Density-matrix bounds for difluorodiazirine (CF₂N₂) as its C–F bonds stretch, (6e, 6o)

The model geometry is C2v, with these bond lengths in Å: each C–F 1.33; each C–N 1.41; N1–N2 1.24. Angle: F1–C–N1 121°. Dihedral: F1–C–N1–N2 about 107°. From there C–F1 and C–F2 are set to r = 1.1, 1.33, 1.6, 1.9, 2.3, 2.7 and 3.3 Å, the pieces moving rigidly. At each point H is the Coulomb Hamiltonian of 6 electrons in the 6 natural orbitals of a ¹A₁ CASSCF/cc-pVDZ solution, with 16 inner orbitals (8 a₁, 1 a₂, 4 b₁, 3 b₂) kept full. This finite model is defined by its integrals in double precision, and its lower bounds say nothing about the continuum.

Orbitals at 1.33 Å (C2v labels; main atomic weights):
1 (a₁): σ(C–F); F 2p 67%, C 2s 16%
2 (b₂): σ(C–F); F 2p 70%, C 2p 27%
3 (b₂): mixed; N 2p 93%
4 (a₂): mixed; N 2p 100%
5 (a₁): σ*(C–F); C 2s 37%, F 2p 26%, C 2p 19%
6 (b₂): σ*(C–F); C 2p 54%, F 2p 20%, non-valence 15%

E(r) is H's lowest singlet eigenvalue, in millihartree (mEh) from −345.566 hartree. The correlation energy will mean its depth below the restricted Hartree–Fock solution of H that is reached from Φ, the closed-shell determinant of these orbitals with most weight in that state. How do the lower bounds hold up along this path, and do MP2 or coupled cluster fall below them?

Energy bounds are rounded outwards (lower ones down, upper ones up), and MP2, CCSD and CCSD(T) energies towards E. The bounds' gaps, and the percentages that follow, come from the printed numbers, and are rounded up where marked ≤.

⟨H⟩ is linear in the one- and two-electron density matrices (the moments), so its minimum under conditions that every state obeys is a lower bound, here certified in interval arithmetic. The minimizing moments are called the optimum. With annihilators a, occupations n = a†a and their total N, ⟨B†B⟩ ≥ 0 for any linear combination B of monomials aa (D), a†a† (Q) or a†a (G). For aaa (T1) or a†aa (T2), the three-electron terms cancel in ⟨B†B + BB†⟩ ≥ 0. The moments are spin-invariant, and obey the sum rules ⟨X(N − 6)⟩ = ⟨XS_z⟩ = 0 for X = 1 or a†a.

Full CI gives the trial state Ψ (¹A₁), which is numerically exact, so the gaps below are the lower bounds' own slack.
r | natural occupations | weight of Φ | correlation energy | E ≤
1.1 Å | 1.99 1.99 1.90 0.10 0.01 0.01 | 0.95 | 68.3 | 71.729
1.33 Å | 1.98 1.98 1.91 0.09 0.02 0.02 | 0.93 | 86.6 | −86.729
1.6 Å | 1.95 1.94 1.91 0.09 0.08 0.04 | 0.90 | 119 | −17.163
1.9 Å | 1.92 1.88 1.78 0.24 0.10 0.08 | 0.80 | 176 | 88.666
2.3 Å | 1.93 1.91 1.20 0.80 0.09 0.07 | 0.55 | 299 | 151.932
2.7 Å | 1.95 1.93 1.02 0.97 0.06 0.05 | 0.48 | 423 | 149.382
3.3 Å | 1.95 1.93 1.00 1.00 0.06 0.05 | 0.47 | 469 | 147.782

Lower bounds, with each gap as a share of the correlation energy:
r | DQ | DQG | DQG+T1 | DQG+T1+T2
1.1 Å | 47.5 (35%) | 71.209 (0.76%) | 71.684 (0.066%) | 71.727 (≤ 0.0030%)
1.33 Å | −126.7 (46%) | −87.744 (1.2%) | −86.868 (0.16%) | −86.735 (0.0069%)
1.6 Å | −79.4 (52%) | −20.09 (2.5%) | −17.682 (0.44%) | −17.195 (0.027%)
1.9 Å | 5.0 (48%) | 81.43 (4.1%) | 87.513 (0.66%) | 88.583 (0.047%)
2.3 Å | −19.3 (57%) | 143.50 (2.8%) | 150.705 (0.41%) | 151.815 (0.039%)
2.7 Å | −15.1 (39%) | 146.20 (0.75%) | 149.182 (0.047%) | 149.370 (0.0028%)
3.3 Å | −15.9 (35%) | 145.69 (0.45%) | 147.759 (0.0049%) | 147.781 (≤ 0.00022%)
mean seconds | 0.02 | 0.03 | 0.06 | 0.2

Next is the DQG optimum, uncertified. An eigenvalue is the least value of a condition's mean square over B with coefficients of norm 1 (– if above −10⁻⁵).
r | DQG gap | largest difference from Ψ's occupations | T1 eigenvalue | T2 eigenvalue | gap closed by T1
1.1 Å | 0.520 | 0.0005 | −0.0017 | −0.0052 | 91%
1.33 Å | 1.015 | 0.0011 | −0.0070 | −0.016 | 86%
1.6 Å | 2.927 | 0.0041 | −0.013 | −0.039 | 82%
1.9 Å | 7.236 | 0.017 | −0.026 | −0.057 | 84%
2.3 Å | 8.432 | 0.034 | −0.025 | −0.042 | 85%
2.7 Å | 3.182 | 0.012 | −0.015 | −0.033 | 94%
3.3 Å | 2.092 | 0.0089 | −0.019 | −0.037 | 99%

At 1.33 Å, Ψ has the leading weights |222000⟩ 0.934, |220200⟩ 0.045, |112011⟩ 0.0087 (digits are occupations of that point's natural orbitals, in order). The DQG optimum violates T1, for example on orbitals 1 [σ(C–F)] and 3, 4 [mixed]. Take B₁ = a₃↓a₃↑a₁↑ and B₂ = a₄↓a₄↑a₁↑ (braces are anticommutators).
rounded mean of | Ψ | DQG
{B₁†, B₁} = n₁↑n₃↑n₃↓ + (1−n₁↑)(1−n₃↑)(1−n₃↓) = 1 − n₁↑ − n₃↑ − n₃↓ + n₁↑n₃↑ + n₁↑n₃↓ + n₃↑n₃↓ | 0.945 | 0.959
{B₂†, B₂} = n₁↑n₄↑n₄↓ + (1−n₁↑)(1−n₄↑)(1−n₄↓) | 0.055 | 0.039
{B₁†, B₂} = [n₁↑ + (1−n₁↑)]a†₃↑a†₃↓a₄↓a₄↑ = a†₃↑a†₃↓a₄↓a₄↑ | −0.210 | −0.210
In the last column the cross term's size exceeds the Cauchy–Schwarz limit √(0.959×0.039) = 0.193. For B = B₁ + 4B₂, ⟨B†B + BB†⟩ = 0.959 + 16×0.039 − 8×0.210 = −0.097, against 0.145 in Ψ. Alone, this 2×2 block gives E ≥ −87.718, closing 2.6% of the gap.

That optimum also violates T2, for example on orbitals 1 [σ(C–F)] and 3, 4 [mixed]. Take B₁ = a†₄↓a₃↑a₁↑ and B₂ = a†₃↓a₄↑a₁↑.
rounded mean of | Ψ | DQG
{B₁†, B₁} = n₁↑n₃↑(1−n₄↓) + (1−n₁↑)(1−n₃↑)n₄↓ = n₄↓ + n₁↑n₃↑ − n₁↑n₄↓ − n₃↑n₄↓ | 0.945 | 0.960
{B₂†, B₂} = n₁↑(1−n₃↓)n₄↑ + (1−n₁↑)n₃↓(1−n₄↑) | 0.055 | 0.039
{B₁†, B₂} = −[n₁↑ + (1−n₁↑)]a†₃↑a†₃↓a₄↓a₄↑ = −a†₃↑a†₃↓a₄↓a₄↑ | 0.210 | 0.210
In the last column the cross term's size exceeds the Cauchy–Schwarz limit √(0.960×0.039) = 0.193. For B = B₁ − 4B₂, ⟨B†B + BB†⟩ = 0.960 + 16×0.039 − 8×0.210 = −0.096, against 0.145 in Ψ. Alone, this 2×2 block gives E ≥ −87.720, closing 2.4% of the gap.

At 2.3 Å, where the DQG gap is largest in mEh, Ψ has the leading weights |222000⟩ 0.546, |220200⟩ 0.352, |211110⟩ 0.048. The DQG optimum violates T1, for example on orbitals 1 [mixed], 2 [on C] and 5 [σ*(C–F)]. Take B₁ = a₂↓a₂↑a₁↑ and B₂ = a₅↓a₅↑a₁↑.
rounded mean of | Ψ | DQG
{B₁†, B₁} = n₁↑n₂↑n₂↓ + (1−n₁↑)(1−n₂↑)(1−n₂↓) = 1 − n₁↑ − n₂↑ − n₂↓ + n₁↑n₂↑ + n₁↑n₂↓ + n₂↑n₂↓ | 0.899 | 0.940
{B₂†, B₂} = n₁↑n₅↑n₅↓ + (1−n₁↑)(1−n₅↑)(1−n₅↓) | 0.049 | 0.008
{B₁†, B₂} = [n₁↑ + (1−n₁↑)]a†₂↑a†₂↓a₅↓a₅↑ = a†₂↑a†₂↓a₅↓a₅↑ | −0.133 | −0.154
In the last column the cross term's size exceeds the Cauchy–Schwarz limit √(0.940×0.008) = 0.087. For B = B₁ + 5B₂, ⟨B†B + BB†⟩ = 0.940 + 25×0.008 − 10×0.154 = −0.400, against 0.794 in Ψ. Alone, this 2×2 block gives E ≥ 143.77, closing 3.2% of the gap.

That optimum also violates T2, for example on orbitals 1 [mixed], 2 [on C] and 5 [σ*(C–F)]. Take B₁ = a†₁↓a₅↓a₅↑ and B₂ = a†₁↓a₂↓a₂↑.
rounded mean of | Ψ | DQG
{B₁†, B₁} = (1−n₁↓)n₅↑n₅↓ + n₁↓(1−n₅↑)(1−n₅↓) = n₁↓ − n₁↓n₅↑ − n₁↓n₅↓ + n₅↑n₅↓ | 0.900 | 0.947
{B₂†, B₂} = (1−n₁↓)n₂↑n₂↓ + n₁↓(1−n₂↑)(1−n₂↓) | 0.050 | 0.008
{B₁†, B₂} = [(1−n₁↓) + n₁↓]a†₅↑a†₅↓a₂↓a₂↑ = a†₅↑a†₅↓a₂↓a₂↑ | −0.133 | −0.154
In the last column the cross term's size exceeds the Cauchy–Schwarz limit √(0.947×0.008) = 0.087. For B = B₁ + 5B₂, ⟨B†B + BB†⟩ = 0.947 + 25×0.008 − 10×0.154 = −0.393, against 0.820 in Ψ. Alone, this 2×2 block gives E ≥ 143.67, closing 2.0% of the gap.

At 3.3 Å, Ψ has the leading weights |222000⟩ 0.472, |220200⟩ 0.470, |202020⟩ 0.015. The DQG optimum violates T1, for example on orbitals 1 [on C], 2 [mixed], 4 [nonbonding] and 6 [mixed]. Take B₁ = a₆↓a₄↑a₂↑ and B₂ = a₆↓a₂↑a₁↑.
rounded mean of | Ψ | DQG
{B₁†, B₁} = n₂↑n₄↑n₆↓ + (1−n₂↑)(1−n₄↑)(1−n₆↓) = 1 − n₂↑ − n₄↑ − n₆↓ + n₂↑n₄↑ + n₂↑n₆↓ + n₄↑n₆↓ | 0.028 | 0.014
{B₂†, B₂} = n₁↑n₂↑n₆↓ + (1−n₁↑)(1−n₂↑)(1−n₆↓) | 0.000 | 0.000
{B₁†, B₂} = −[n₂↑n₆↓ − (1−n₂↑)(1−n₆↓)]a†₄↑a₁↑ = (1 − n₂↑ − n₆↓)a†₄↑a₁↑ | 0.000 | −0.013
In the last column B₂ has a mean square of about zero, which by Cauchy–Schwarz leaves no room for such a cross term. For B = B₁ + B₂, ⟨B†B + BB†⟩ = 0.014 + 0.000 − 2×0.013 = −0.012, against 0.028 in Ψ. Alone, this 2×2 block, the better of two tried, gives E ≥ 145.71, closing 1.0% of the gap.

MP2, CCSD (iterated from the CISD amplitudes) and CCSD(T) are floating-point values for the same H, on the restricted Hartree–Fock solution that Φ relaxes to. A value below a lower bound is marked with the first rung that shows it. Unmarked values lie above E.
r | HOMO–LUMO gap (hartree) | MP2 | CCSD | CCSD(T)
1.1 Å | 0.73 | 97.3 | 71.778 | 71.742
1.33 Å | 0.73 | −54.1 | −86.559 | −86.680
1.6 Å | 0.71 | 30.0 | −16.46 | −16.975
1.9 Å | 0.52 | 163.4 | 91.3 | 89.20
2.3 Å | 0.29 | 277.4 | 147.5 < DQG+T1 | 144.2 < DQG+T1
2.7 Å | 0.16 | 119.2 < DQG | 150.31 | 146.5 < DQG+T1
3.3 Å | 0.10 | −265.0 < DQ | 148.35 | 147.32 < DQG+T1
CCSD is below this H's exact energy at 2.3 Å, by at least 151.815 − 147.5 = 4.315 mEh (1.4% of the correlation energy). CCSD(T) is below this H's exact energy at 2.3 Å, 2.7 Å and 3.3 Å, at 2.3 Å by at least 151.815 − 144.2 = 7.615 mEh (2.5% of the correlation energy). MP2 is below this H's exact energy at 2.7 Å and 3.3 Å, at 3.3 Å by at least 147.781 − (−265.0) = 412.781 mEh (88% of the correlation energy).

One point's lower bound and another's upper bound enclose E(3.3 Å) − E(1.33 Å), which the trial energies put at 234.511.
conditions | at least | at most | width over that
DQG | 145.69 − (−86.729) = 232.419 | 147.782 − (−87.744) = 235.526 | 1.3%
DQG+T1 | 147.759 − (−86.729) = 234.488 | 147.782 − (−86.868) = 234.65 | 0.069%
DQG+T1+T2 | 147.781 − (−86.729) = 234.51 | 147.782 − (−86.735) = 234.517 | 0.0030%
DQ proves that 1.33 Å is the lowest of these points in this orbital space.